Temple and Schur bounds for Ni₄Cr as a 5-site fragment of the honeycomb lattice

Sites 1, 2, 4, 5 are Ni²⁺ (s = 1); site 3 is Cr³⁺ (s = 3/2). H = Σ J Sᵢ·Sⱼ over 4 bonds (model values, cm⁻¹):
J = 9 on 3–4
J = 8 on 1–3, 3–5
J = −4 on 2–4
Bound E(S), the lowest energy of total spin S, and find the ground state's spin.

Bounds are rounded outwards (lower ones down, upper ones up), and the squared elements w and the terms of Schur's sum are rounded up. Errors and differences come from the printed numbers.

With S(…) summing spins, H is H₀ = 8 S(1,4,5)·S₃ plus V = −4 S₂·S₄ + S₃·S₄. If S(1,5), S(1,4,5) and S(1,3,4,5) have spins a, b and c, H₀ has Kambe's levels ε = −4 b(b+1) + 4 c(c+1) − 15. Piece by piece,
  −4 S₂·S₄ ≥ −4×1×1 = −4
  S₃·S₄ ≥ −1×(3/2 + 1) = −2.5
So V ≥ −4 − 2.5 = −6.5.

By Weyl, a sector's nth level is at least its nth ε − 6.5; ρ is this bound for n = 2. Its first Kambe state has ⟨H⟩ = η ≥ E, where each bond of V adds J × projection factors × the dot product of the groups it joins. V's squared elements w to other states follow from 6j symbols, and only nonzero ones are listed. Temple gives E ≥ η − Σw/(ρ − η) if η < ρ. The Schur complement gives E ≥ L if L < ρ and Σ w/(ε − 6.5 − L) ≤ η − L.

S = 5/2, 16 multiplets: (a, b, c) = (2, 3, 3/2) at ε = −48, (2, 3, 5/2) at −28, (1, 2, 3/2) at −24, (2, 2, 3/2) at −24, …
  η = −48 − 4×(8/15)×(3/2) + 1×(1/3)×(−6) = −53.2, and ρ = −34.5.
  To (2, 3, 5/2) at −28: w = 4²×56/225 < 3.983
  To (2, 2, 3/2) at −24: w = (−2×4 + 5×1)²×7/250 = 0.252
  To (2, 2, 5/2) at −4: w = 4²×14/1125 < 0.1992
  Temple: E ≥ −53.2 − 4.4342/18.7 ≥ −53.438.
  Schur: L = −53.427 works, as 3.983/18.927 + 0.252/22.927 + 0.1992/42.927 ≤ 0.2105 + 0.011 + 0.0047 = 0.2262 ≤ 0.227.

S = 3/2, 18 multiplets: (a, b, c) = (2, 3, 3/2) at ε = −48, (1, 2, 1/2) at −36, (2, 2, 1/2) at −36, (2, 3, 5/2) at −28, …
  η = −48 − 4×(8/15)×(−1) + 1×(1/3)×(−6) = −718/15, between −47.86667 and −47.86666, and ρ = −42.5.
  To (2, 2, 1/2) at −36: w = 4²×7/9 < 12.445
  To (2, 3, 5/2) at −28: w = 4²×4/25 = 2.56
  To (2, 2, 3/2) at −24: w = (−4×4 − 15×1)²×7/2250 < 2.9898
  To (2, 2, 5/2) at −4: w = 4²×1/125 = 0.128
  Temple: E ≥ −47.86667 − 18.1228/5.36666 ≥ −51.244.
  Schur: L = −49.878 works, as 12.445/7.378 + 2.56/15.378 + 2.9898/19.378 + 0.128/39.378 ≤ 1.68678 + 0.16648 + 0.15429 + 0.00326 = 2.01081 ≤ 2.01133.

S = 1/2, 12 multiplets: (a, b, c) = (2, 3, 3/2) at ε = −48, (1, 2, 1/2) at −36, (2, 2, 1/2) at −36, (1, 2, 3/2) at −24, …
  η = −48 − 4×(8/15)×(−5/2) + 1×(1/3)×(−6) = −134/3, between −44.6667 and −44.6666, and ρ = −42.5.
  To (2, 2, 1/2) at −36: w = 4²×14/45 < 4.978
  To (2, 2, 3/2) at −24: w = (−2×4 − 3×1)²×7/90 < 9.412
  Temple: E ≥ −44.6667 − 14.39/2.1666 ≥ −51.309.
  Schur: L = −46.5 works, as 4.978/4 + 9.412/16 ≤ 1.2445 + 0.5883 = 1.8328 ≤ 1.8333.

Diagonalization certifies −53.360610 ≤ E(5/2) ≤ −53.360609. Errors from that upper end, relative to η − E ≈ −53.2 + 53.360609 = 0.160609, with Schur and Ritz keeping the lowest Kambe states exactly:
  Weyl: ≥ −54.5 (709%)
  Temple: ≥ −53.438 (48%)
  1 state: ≥ −53.427 (41%), ≤ −53.2 (100%)
  2 states: ≥ −53.36144 (0.52%), ≤ −53.3562 (2.7%)
  4 states: ≥ −53.36108 (0.29%), ≤ −53.3583 (1.4%)
  7 states: ≥ −53.36109 (0.30%), ≤ −53.3583 (1.4%)
  9 states: ≥ −53.360661 (0.032%), ≤ −53.36040 (0.13%)
Schur's bound holds at every size, but need not rise with it.
Second-order perturbation theory, −53.2 − 3.983/20 − 0.252/24 − 0.1992/44 ≈ −53.414, is too low by 33% of η − E.

For other spins Weyl gives E(7/2) ≥ −34.5 from (2, 3, 5/2), E(9/2) ≥ −6.5 from (2, 3, 7/2), E(11/2) ≥ 29.5 from (2, 3, 9/2). So S = 5/2 is lowest, by between −49.878 + 53.360609 = 3.482609 and −47.86666 + 53.36061 = 5.49395 cm⁻¹.